Order of two Bloch levels at Z in a tetragonal lattice with space group P4̄

A particle in the infinite continuum has H = −∇² + V, with

V = −0.1 C₁ − 0.05 C₂ + 0.05 C₃ + 0.1 C₄
C₁ = cos z
C₂ = cos x + cos y
C₃ = cos x sin z − cos y sin z
C₄ = sin x sin y sin 2z

The coordinates are the phases bᵢ·r of the cell's reciprocal basis, so ∇² = ∂x² + ∂y² + 0.25∂z², with energies in units of ħ²b₁²/2m. Reciprocal vectors G = (h, j, l) have integer entries, and |G|² = h² + j² + 0.25l².

At Bloch vector k = (0, 0, 1/2), sector A is odd under (x, y, z) → (−y, x, −z). Sector B is even under (−y, x, −z). Bound their lowest levels, E_A and E_B, and Δ = E_B − E_A.

Bounds are rounded outwards (lower ones down, upper ones up), and each term in a sum's upper bound is rounded up. Percentages and bounds on Δ come from the printed numbers.

Term by term V ≥ −(0.1×1 + 0.05×2 + 0.05×2 + 0.1×1) = −0.4, and subdividing the cell proves V ≥ v = −0.208.

Sector A has symmetrized waves of kinetic energy 0.0625, 0.5625, 1.0625, …, of which seven are needed.

function | kinetic energy t | mean square
f₁ = sin(z/2) | 0.0625 | 1/2
f₂ = sin(3z/2) | 0.5625 | 1/2
f₃ = cos x cos(z/2) − cos y cos(z/2) | 1.0625 | 1/2
f₄ = cos x sin(z/2) + cos y sin(z/2) | 1.0625 | 1/2
f₅ = cos x cos(3z/2) − cos y cos(3z/2) | 1.5625 | 1/2
f₆ = sin x sin y cos(3z/2) | 2.5625 | 1/8
f₇ = sin x sin y cos(5z/2) | 3.5625 | 1/8

C₁f₁ = −(1/2) f₁ + (1/2) f₂
C₂f₁ = f₄
C₃f₁ = (1/2) f₃ − (1/2) f₅
C₄f₁ = (1/2) f₆ − (1/2) f₇
Vf₁ = 0.05 f₁ − 0.05 f₂ + 0.025 f₃ − 0.05 f₄ − 0.025 f₅ + 0.05 f₆ − 0.05 f₇

So f₁ has energy θ = 0.0625 + 0.05 = 0.1125, and squared couplings (after normalization) w₂ = 0.05² = 0.0025, w₃ = 0.025² = 0.000625, w₄ = 0.05² = 0.0025, w₅ = 0.025² = 0.000625, w₆ = 0.05²/4 = 0.000625 and w₇ = 0.05²/4 = 0.000625. Orthogonal to f₁, H ≥ t + v ≥ 0.5625 − 0.208 = 0.3545. By the Schur complement, any E below 0.3545 with Σ w/(t + v − E) ≤ θ − E is a lower bound. At E = 0.097 the sum is 0.0025/0.2575 + 0.003125/0.7575 + 0.000625/1.2575 + 0.000625/2.2575 + 0.000625/3.2575 ≤ 0.0098 + 0.0042 + 0.0005 + 0.0003 + 0.0002 = 0.0150, and θ − E = 0.0155, so E_A ≥ 0.097. Temple's inequality, with variance Σw = 0.0075 and the second level at least 0.3545, gives 0.1125 − 0.0075/0.242 ≥ 0.081. V averages 0 in f₂, so f₁ + u f₂ has energy (0.1125 − 0.1 u + 0.5625 u²)/(1 + u²), and u = 0.11 gives E_A ≤ 0.108.

Sector B starts at t = 0.0625, 0.5625, 1.0625, …, of which seven are needed.

function | t | mean square
g₁ = cos(z/2) | 0.0625 | 1/2
g₂ = cos(3z/2) | 0.5625 | 1/2
g₃ = cos x cos(z/2) + cos y cos(z/2) | 1.0625 | 1/2
g₄ = cos x sin(z/2) − cos y sin(z/2) | 1.0625 | 1/2
g₅ = cos x sin(3z/2) − cos y sin(3z/2) | 1.5625 | 1/2
g₆ = sin x sin y sin(3z/2) | 2.5625 | 1/8
g₇ = sin x sin y sin(5z/2) | 3.5625 | 1/8

C₁g₁ = (1/2) g₁ + (1/2) g₂
C₂g₁ = g₃
C₃g₁ = (1/2) g₄ + (1/2) g₅
C₄g₁ = (1/2) g₆ + (1/2) g₇
Vg₁ = −0.05 g₁ − 0.05 g₂ − 0.05 g₃ + 0.025 g₄ + 0.025 g₅ + 0.05 g₆ + 0.05 g₇

Here θ = 0.0625 − 0.05 = 0.0125, and w₂ = 0.05² = 0.0025, w₃ = 0.05² = 0.0025, w₄ = 0.025² = 0.000625, w₅ = 0.025² = 0.000625, w₆ = 0.05²/4 = 0.000625 and w₇ = 0.05²/4 = 0.000625. E must stay below 0.5625 − 0.208 = 0.3545. At E = 0 the sum is 0.0025/0.3545 + 0.003125/0.8545 + 0.000625/1.3545 + 0.000625/2.3545 + 0.000625/3.3545 ≤ 0.0071 + 0.0037 + 0.0005 + 0.0003 + 0.0002 = 0.0118, and θ − E = 0.0125, so E_B ≥ 0. Temple's inequality, with variance Σw = 0.0075, gives 0.0125 − 0.0075/0.342 ≥ −0.010. V averages 0 in g₂, so g₁ + u g₂ has energy (0.0125 − 0.1 u + 0.5625 u²)/(1 + u²), and u = 0.09 gives E_B ≤ 0.008.

So far −0.108 ≤ Δ ≤ −0.089, which already puts B lower. Now let P project on a sector's n functions of least kinetic energy, listed above or not. Ritz's upper bound ignores the rest. Schur's lower bound keeps the couplings to them, but lowers V to −0.208 among them. Aronszajn's lowers W = V + 0.208 ≥ 0 to WP(PWP)⁻¹PW, and also bounds the second level, which Temple's inequality needs.

sector | n | Ritz (upper) | Schur | Aronszajn | Temple | (upper − best lower)/splitting | time
A | 1 | 0.113 | 0.097 | 0.098 | 0.083 | 15% | 5 ms
A | 4 | 0.10373 | 0.10274 | 0.10275 | 0.09956 | 0.99% | 4 ms
A | 9 | 0.10329 | 0.10281 | 0.10281 | 0.10052 | 0.49% | 5 ms
A | 20 | 0.1028575 | 0.1028543 | 0.1028543 | 0.1028240 | 0.0032% | 6 ms
A | 45 | 0.10285455 | 0.10285451 | 0.10285451 | 0.10285393 | 4.1×10⁻⁵% | 12 ms
B | 1 | 0.013 | 0.000 | 0.001 | −0.009 | 12% | 5 ms
B | 4 | 0.00507 | 0.00406 | 0.00407 | 0.00145 | 1.0% | 5 ms
B | 9 | 0.00460 | 0.00413 | 0.00413 | 0.00231 | 0.48% | 5 ms
B | 20 | 0.0041624 | 0.0041600 | 0.0041600 | 0.0041412 | 0.0024% | 7 ms
B | 45 | 0.00416021 | 0.00416016 | 0.00416016 | 0.00415966 | 5.1×10⁻⁵% | 12 ms

Hence −0.09869439 ≤ Δ ≤ −0.09869430, and B is lower. Among all the levels at this k (uncertified), E_A is band 2 and E_B is band 1.

First-order perturbation theory gives Δ = −0.1. Second order gives 0.1125 − 0.0025/0.5 − 0.003125/1 − 0.000625/1.5 − 0.000625/2.5 − 0.000625/3.5 ≈ 0.10353 for A, which is provably too high, by about 0.68% of |Δ|. For B it gives 0.0125 − 0.0025/0.5 − 0.003125/1 − 0.000625/1.5 − 0.000625/2.5 − 0.000625/3.5 ≈ 0.00353, which is provably too low, by about 0.64% of |Δ|.

Against E_B ≈ 0.0041602, at n = 9 the Ritz value, 0.0045904, is 0.0004302 too high and the Schur bound, 0.0041346, is 0.0000256 too low. The omitted part of the state has mean kinetic energy 2.9 and mean potential −0.05 (uncertified), where the bound assumes −0.208. Giving every omitted function the least of their kinetic energies, 2.5625, makes the Schur bound 0.0040537, which multiplies its error by 4.2. Using the floor −0.4 instead makes the Schur bound 0.0040994, which multiplies its error by 2.4.